XY triangular-lattice fragment of four spins with a staggered mode

With Pauli matrices X, Y, Z, and no cut-off on the quanta, whose energy is the unit,
H = h + a†a + gV(a + a†), g = 0.5,
h = 0.5(Z₁ + Z₂ + Z₃ + Z₄) + X₁X₂ + Y₁Y₂ + X₁X₃ + Y₁Y₃ + X₂X₃ + Y₂Y₃ + X₂X₄ + Y₂Y₄ + X₃X₄ + Y₃Y₄,
V = X₁ − X₂ − X₃ + X₄.
Enclose the lowest energy E.

Bounds are rounded outwards (lower ones down, upper ones up). Gaps come from the printed numbers.

h has the lowest level −4.745. With |A|² = A†A, dropping |a + gV|² leaves h − 0.25V² ≥ −8.035, where
V² = 4 − 2(X₁X₂ + X₁X₃ − X₁X₄ − X₂X₃ + X₂X₄ + X₃X₄).
The bound ignores the commutators
C = [h, V] = i(Y₁ − Y₂ − Y₃ + Y₄) + 2i(Y₁Z₂ − Z₁Y₂ + Y₁Z₃ − Z₁Y₃ + Y₂Z₃ + Z₂Y₃ − Y₂Z₄ + Z₂Y₄ − Y₃Z₄ + Z₃Y₄),
D = [V, C] = −2(Z₁ + Z₂ + Z₃ + Z₄) − 8(Y₁Y₂ + Z₁Z₂ + Y₁Y₃ + Z₁Z₃ + Y₂Y₃ − Z₂Z₃ + Y₂Y₄ + Z₂Z₄ + Y₃Y₄ + Z₃Z₄),
C†C = 44 + 8(Z₁ + Z₄) + 4(Z₂ + Z₃) − 8(X₁X₂ + Z₁Z₂ + X₁X₃ + Z₁Z₃ − X₂X₃ + X₂X₄ + Z₂Z₄ + X₃X₄ + Z₃Z₄) + 6(Y₁Y₂ + Y₁Y₃ + Y₂Y₄ + Y₃Y₄) + 18(Y₁Y₄ + Y₂Y₃) + 16(Z₁Z₄ + Z₂Z₃) + 8(Z₁Y₂Y₃ + Y₁Z₂Y₄ + Y₁Z₃Y₄ + Y₂Y₃Z₄) − 4(Y₁Y₂Z₄ + Z₁Y₂Y₄ + Y₁Y₃Z₄ + Z₁Y₃Y₄) − 8(Y₁Y₂Z₃Z₄ + Y₁Z₂Y₃Z₄ + Z₁Y₂Z₃Y₄ + Z₁Z₂Y₃Y₄) + 16(Y₁Z₂Z₃Y₄ + Z₁Y₂Y₃Z₄).

Eigenstates have ⟨[H, Va]⟩ = ⟨(C − V)a − gV²⟩ = 0. Adding cg times this and its adjoint turns the square into |a + g(1 − c)V − gcC|², and leaves h − g²[(1 + c²)V² − c(1 − c)D + c²C†C]. Its lowest level, a lower bound on E for any c, is at least −7.854 at c = 0.03, −7.761 at 0.05, −7.620 at 0.1, −8.044 at 0.15 and −8.696 at 0.2 (near the best of eleven values tried, 9 ms in all). For c = 0.1 the operator is
h − 0.2525V² + 0.0225D − 0.0025C†C = −1.12 + 0.435(Z₁ + Z₄) + 0.445(Z₂ + Z₃) + 1.525(X₁X₂ + X₁X₃ + X₂X₄ + X₃X₄) + 0.805(Y₁Y₂ + Y₁Y₃ + Y₂Y₄ + Y₃Y₄) − 0.16(Z₁Z₂ + Z₁Z₃ + Z₂Z₄ + Z₃Z₄) − 0.505X₁X₄ − 0.045Y₁Y₄ − 0.04Z₁Z₄ + 0.475X₂X₃ + 0.775Y₂Y₃ + 0.14Z₂Z₃ − 0.02(Z₁Y₂Y₃ + Y₁Z₂Y₄ + Y₁Z₃Y₄ + Y₂Y₃Z₄) + 0.01(Y₁Y₂Z₄ + Z₁Y₂Y₄ + Y₁Y₃Z₄ + Z₁Y₃Y₄) + 0.02(Y₁Y₂Z₃Z₄ + Y₁Z₂Y₃Z₄ + Z₁Y₂Z₃Y₄ + Z₁Z₂Y₃Y₄) − 0.04(Y₁Z₂Z₃Y₄ + Z₁Y₂Y₃Z₄).

The adiabatic bound works with the coordinate q = (a + a†)/2 instead. The zero-point energy of an oscillator of frequency κ gives a†a ≥ (1 − κ²)q² − (1 − κ)/2, and what is left can be minimized at each q. The lowest level of h + qV is concave in q, so it lies above its chords, and its slope is at most 4 in size. At q = 0, ±0.4, …, ±2.4 it is at least −4.745, −5.658, −7.024, −8.484, −9.988, −11.517, −13.061. With κ = 0.05 the worst piece is −3.872 − 3.8225q + 0.9975q² − 0.475, at q ≈ 1.916, so E ≥ −8.010. A finer and wider grid gives −8.007 at κ = 0.05, and a coherent state at q = 1.9 gives E ≤ −7.522.

Ritz gives −5.672 with 1 quantum, −6.289 with 2, −7.036 with 4, −7.493 with 8 and −7.5365109 with 16. From below, E ≥ x if every 16×16 pivot Fₙ = h + n − x − (n + 1)g²VFₙ₊₁⁻¹V is positive, where a completed square shows Fₙ ≥ n/2 for large n. With that and Ritz at 34 quanta, E is in [−7.5365161, −7.5365160] (60 ms). Relative to the shift from h's level (≈ 2.79) the gaps are 18% (square), 3.0% (commutator) and 17% (adiabatic).

uncertified means | h | V² | D | C†C
lowest level at c = 0 | −4.45 | 14.33 | 27.58 | 38.77
at c = 0.1 | −4.18 | 15.07 | 19.98 | 33.16
Ritz state, with ⟨a†a⟩ ≈ 3.6 | −3.86 | 15.21 | 13.21 | 80.00

As g varies, with the lower bounds on the left:
g | square | commutator (c) | adiabatic (κ) | E | coherent state
0.125 | −4.923 | −4.869 (0.2) | −4.915 (0.7) | [−4.828, −4.827] | −4.744
0.25 | −5.489 | −5.292 (0.2) | −5.432 (0.3) | [−5.153, −5.152] | −5.017
0.375 | −6.508 | −6.152 (0.15) | −6.439 (0.15) | [−6.008, −6.007] | −5.969
0.5 | −8.035 | −7.620 (0.1) | −8.007 (0.05) | [−7.537, −7.536] | −7.522
0.75 | −12.689 | −12.344 (0.05) | −12.795 (0.05) | [−12.303, −12.302] | −12.295
1 | −19.470 | −19.217 (0.03) | −19.687 (0) | [−19.189, −19.188] | −19.185